The best shape of cluster for the extended Hubbard model on the honeycomb bilayer at n = 1

Spin-½ electrons move on an infinite two-dimensional lattice with sites A, B, C and D in each cell. Each cell's bonds, with the far end's cell offset in brackets, are of two types:
  α: A–B, C–D, B–A(1,0), D–C(1,0), B–A(0,1), D–C(0,1)
  β (between the layers): A–C, B–D
Each site has four bonds.

  H = Σ_bonds [−t T_ij + V q_i q_j] + Σ_sites (U/2) q_i²,

with T_ij = Σ_σ (c†_iσ c_jσ + h.c.) and q_i = n_i − 1. Here t = 1, V = 2 and U = 12. There is n = 1 electron per site, and e is the ground-state energy per site.

Which of these clusters of four sites gives the highest lower bound on e? Sites are named by position, so B10 is site B of cell (1,0).
  (a) A00 B00 C00 A01
  (b) A00 B00 D00 A01
  (c) A00 B00 D00 C01
  (d) A00 B00 C00 D00

Bounds are rounded outwards (lower ones down, upper ones up). Gaps come from the printed numbers.

Averaging a ground state over the lattice's symmetries keeps its energy and gives equivalent terms equal means. All sites are equivalent. So if a cluster operator h has the same total coefficient, for each type of term, as one cell of H, then 4e = ⟨h⟩, which is at least the lowest level λ of h over all sectors of particle number and Sᶻ. Particle–hole symmetry makes a chemical potential unnecessary. A cluster's means refer to the lowest state of h, or to a mixture if there are several. A cell has six α bonds and two β bonds, so with the sites numbered as listed, equal weights are:
cluster | bonds | shape | weight of a bond (α, β) | of a site
(a) | α 12 24, β 13 | path | 3, 2 | 1
(b) | α 12 24, β 23 | star | 3, 2 | 1
(c) | α 12 34, β 23 | path | 3, 2 | 1
(d) | α 12 34, β 13 24 | 4-ring | 3, 1 | 1

Upper bounds come from trial states. Uncorrelated sites, filled at random so as to minimize just the on-site terms, have energy 0. A Hartree–Fock state (local spins up to 0.46, hardly any net spin) gives e ≤ −0.3807. Separate strips holding 7/8 of the bonds, in matrix-product states of bond dimension 120, give e ≤ −0.3842. A gap is the distance from a lower bound to −0.3842, relative to the energy 0.3842 gained over the uncorrelated sites.

N lists the particle numbers in one optimal mixture, with uncertified probabilities.
cluster | equal weights | optimized weights | gap | N | seconds
(a) | −1.6592 | −1.3723 | 257% | 4 | 0.1
(b) | −1.4423 | −0.9544 | 148% | 3 (0.04), 4 (0.92), 5 (0.04) | 0.1
(c) | −1.9605 | −1.9502 | 408% | 4 | <0.1
(d) | −1.8747 | −1.8747 | 388% | 4 | <0.1

Cluster (b) is best either way. More bonds do not settle it: (d) has 4, against 3 in (b). Reweighting helps (b) most, by 0.4879.

The weights of (c) round to
  h = −6(T_12 + T_34)/2 − 2 T_23 + 5.41(q_1² + q_4²)/2 + 18.59(q_2² + q_3²)/2 + 12(q_1 q_2 + q_3 q_4)/2 + 4 q_2 q_3.
With 0, 1, 2, … electrons the lowest levels are about 40.00, 18.03, 2.22, −3.31, −7.801, −3.31, 2.22, 18.03, 40.00. The proved minimum gives e ≥ −7.8006/4 ≥ −1.9502.

The weights of (a) round to
  h = −4 T_12 − 2 T_24 − 2 T_13 + 10.91 q_1² + 10.91 q_2² + 1.09 q_3² + 1.09 q_4² + 8 q_1 q_2 + 4 q_2 q_4 + 4 q_1 q_3.
The levels are about 40.00, 12.91, −2.17, −4.19, −5.489, −4.19, −2.17, 12.91, 40.00. The proved minimum gives e ≥ −5.4892/4 = −1.3723.

For (b), h is the sum over rows of the coefficient times the average of the operators.
operators | equal share | mean at equal shares (uncertified) | optimized coefficient, rounded
q_i², total 24:
  q_1², q_4² | 1/2 | 0.18 | 2.77
  q_2² | 1/4 | 0.34 | 21.17
  q_3² | 1/4 | 0.05 | 0.06
The terms that leave no choice add −6(T_12 + T_24)/2 − 2 T_23 + 12(q_1 q_2 + q_2 q_4)/2 + 4 q_2 q_3.
The levels are about 40.00, 2.12, −3.59, −3.820, −3.817, −3.820, −3.59, 2.12, 40.00. The proved minimum gives e ≥ −3.8199/4 ≥ −0.9550. A separate certificate, not shown, has less rounded coefficients, and its own minimum over all particle numbers gives −0.9544. Equal weights let ⟨q_2²⟩ exceed ⟨q_3²⟩ by 0.29, and the optimum brings both to about 0.17.

The gap 0.5702 of (b) splits among the terms of H by the difference of their uncertified means:
term | coefficient per site | mean in the bound | in the best trial state | part of the gap
T_ij on α bonds | −1.5 | 0.9497 | 0.3378 | 0.918
T_ij on β bonds | −0.5 | 0.6014 | 0.4133 | 0.094
q_i² | 6 | 0.1696 | 0.0653 | −0.626
q_i q_j on α bonds | 3 | −0.0711 | −0.0149 | 0.169
q_i q_j on β bonds | 1 | −0.0331 | −0.0180 | 0.015

Two shapes can share H, each adding its own λ. Pairing (b) with (a), (c) or (d) gains nothing at this precision.

Result: −0.9544 ≤ e ≤ −0.3842, a gap of 148%. The lower bound comes from the separate certificate for cluster (b).

With U and V tripled, the optimized bounds become (a) −0.5056, (b) −0.3164, (c) −0.9395 and (d) −0.9253, so the lead is unchanged.